Thermal magnetization of the spin-½ Ising antiferromagnet in a tilted field on the quartz net with two types of bond at T = 10

The infinite quartz net has sites A, B and C in each cell (x,y,z). With a bare letter meaning cell 0, the bonds of type 1 are the translates of A–B(−1,0,0), A–C(−1,0,−1) and B–C; those of type 2 are the translates of A–B, A–C(0,−1,−1) and B–C(0,−1,0). Each site has Pauli matrices X, Y, Z, and H is the sum of ZᵢZⱼ over bonds of type 1, 2 ZᵢZⱼ over bonds of type 2 and −2 Xᵢ − 2 Zᵢ over sites. Bound ⟨Z₁⟩, where spin 1 is on A, in any equilibrium state at temperature T = 10 that has all of H's symmetries.

Bounds are rounded outwards (lower ones down, upper ones up), unless marked "about". Gaps come from the printed numbers.

In equilibrium no local operator a can lower the free energy, which gives the energy–entropy balance ⟨a†[H,a]⟩/T ≥ ⟨a†a⟩ ln(⟨a†a⟩/⟨aa†⟩). The right side is convex, and so at least its tangent (1 + t)⟨a†a⟩ − c⟨aa†⟩ whenever c ≥ eᵗ.

Number the nearby sites 2 = B, 3 = B(−1,0,0), 4 = C(−1,0,−1), 5 = C(0,−1,−1), 6 = A(1,0,0), 7 = C, 8 = C(0,−1,0). Then [H, X₁] = 2iY₁Z₃ + 2iY₁Z₄ + 4iY₁Z₂ + 4iY₁Z₅ − 4iY₁ and [H, Z₁] = 4iY₁, and so on. Symmetry, with complex conjugation, reduces the averages needed below to m₁ = ⟨Z₁⟩, m₂ = ⟨X₁⟩, m₃ = ⟨Z₁Z₂⟩, m₄ = ⟨Z₁Z₃⟩, m₅ = ⟨X₁Z₂⟩, m₆ = ⟨X₁Z₃⟩, m₇ = ⟨Z₁Z₂Z₃⟩, m₈ = ⟨Z₁Z₂Z₄⟩, m₉ = ⟨Z₁Z₂Z₅⟩, m₁₀ = ⟨Z₂Z₃⟩, m₁₁ = ⟨Z₂Z₄⟩ and m₁₂ = ⟨Z₂Z₅⟩. Each inequality is scaled to whole numbers.

For a lower bound:
a = X₂ + iY₂ has ⟨a†a⟩ = 2 − 2m₁, ⟨aa†⟩ = 2 + 2m₁ and ⟨a†[H,a]⟩ = −8 + 32m₁ + 4m₂ − 16m₃ − 8m₄, and with t = 1/8, c = 17/15 gives −47 + 463m₁ + 24m₂ − 96m₃ − 48m₄ ≥ 0.
a = X₂ + iY₂ + Z₂ has ⟨a†a⟩ = 3 − 2m₁ + 2m₂, ⟨aa†⟩ = 3 + 2m₁ − 2m₂ and ⟨a†[H,a]⟩ = 28m₁ + 4m₂ − 16m₃ − 8m₄ + 8m₅ + 4m₆, and with t = 1/4, c = 9/7 gives 15 + 1102m₁ − 654m₂ − 224m₃ − 112m₄ + 112m₅ + 56m₆ ≥ 0.
a = X₁X₂ + iX₁Y₂ + iY₁X₂ − Y₁Y₂ has ⟨a†a⟩ = 4 − 8m₁ + 4m₃, ⟨aa†⟩ = 4 + 8m₁ + 4m₃ and ⟨a†[H,a]⟩ = −32 + 128m₁ + 16m₂ − 64m₃ − 32m₄ − 16m₅ + 16m₇ + 16m₈ + 32m₉ − 16m₁₀ − 16m₁₁ − 32m₁₂, and with t = 1/4, c = 9/7 gives −107 + 1158m₁ + 56m₂ − 219m₃ − 112m₄ − 56m₅ + 56m₇ + 56m₈ + 112m₉ − 56m₁₀ − 56m₁₁ − 112m₁₂ ≥ 0.
a = X₂ + iY₂ + Z₁X₂ + iZ₁Y₂ has ⟨a†a⟩ = 4 − 4m₃, ⟨aa†⟩ = 4 + 8m₁ + 4m₃ and ⟨a†[H,a]⟩ = 32m₁ + 16m₂ − 16m₃ − 16m₄ − 8m₇ − 8m₈ − 16m₉ + 8m₁₀ + 8m₁₁ + 16m₁₂, and with t = 1/2, c = 5/3 gives 5 + 124m₁ + 12m₂ + 83m₃ − 12m₄ − 6m₇ − 6m₈ − 12m₉ + 6m₁₀ + 6m₁₁ + 12m₁₂ ≥ 0.
Added with weights 19, 2, 4, 38, these make −1101 + 20345m₁ − 172m₂ + 6m₃ − 2040m₄ + 112m₆ − 4m₇ − 4m₈ − 8m₉ + 4m₁₀ + 4m₁₁ + 8m₁₂ ≥ 0. As no m exceeds 1 in size, m₁ ≥ −97/1565, about −0.062.

For an upper bound:
a = X₂ − iY₂ has ⟨a†a⟩ = 2 + 2m₁, ⟨aa†⟩ = 2 − 2m₁ and ⟨a†[H,a]⟩ = 8 − 16m₁ + 4m₂ − 16m₃ − 8m₄, and with t = 1/2, c = 5/3 gives 17 − 119m₁ + 6m₂ − 24m₃ − 12m₄ ≥ 0.
The positive operator (1 − Z₂)(1 − Z₁) gives 1 − 2m₁ + m₃ ≥ 0.
The positive operator (1 − Z₃)(1 − Z₁) gives 1 − 2m₁ + m₄ ≥ 0.
Added with weights 1, 22, 11, these make 50 − 185m₁ + 6m₂ − 2m₃ − m₄ ≥ 0. As no m exceeds 1 in size, m₁ ≤ 59/185, about 0.319.

Imposing this for every a on k connected sites, at 12 equally spaced t up to ±1.1, with stationarity and positive density matrices on k + 1 sites, is a semidefinite program. Gaps are relative to the last interval's midpoint, 0.114.
k | shapes of k sites | unknown averages | m₁ ≥ | m₁ ≤ | gap | time
1 | 1 | 10 | −0.123 | 0.273 | 347% | 0.1 s
2 | 2 | 76 | 0.071 | 0.151 | 70% | 0.4 s
3 | 4 | 879 | 0.088 | 0.140 | 46% | 25 s

At k = 2, the range is [−0.969, 0.857] without the balance inequalities, [0.033, 0.279] with only the negative t, [0.064, 0.155] with only the positive t, and [0.070, 0.153] with four t up to ±0.9. Leaving out stationarity gives [0.068, 0.162]. At other temperatures, with the t spaced to suit, it is [0.039, 0.047] at T = 40, [0.061, 0.088] at T = 20, [0.036, 0.225] at T = 5 and [−0.002, 0.279] at T = 5/2.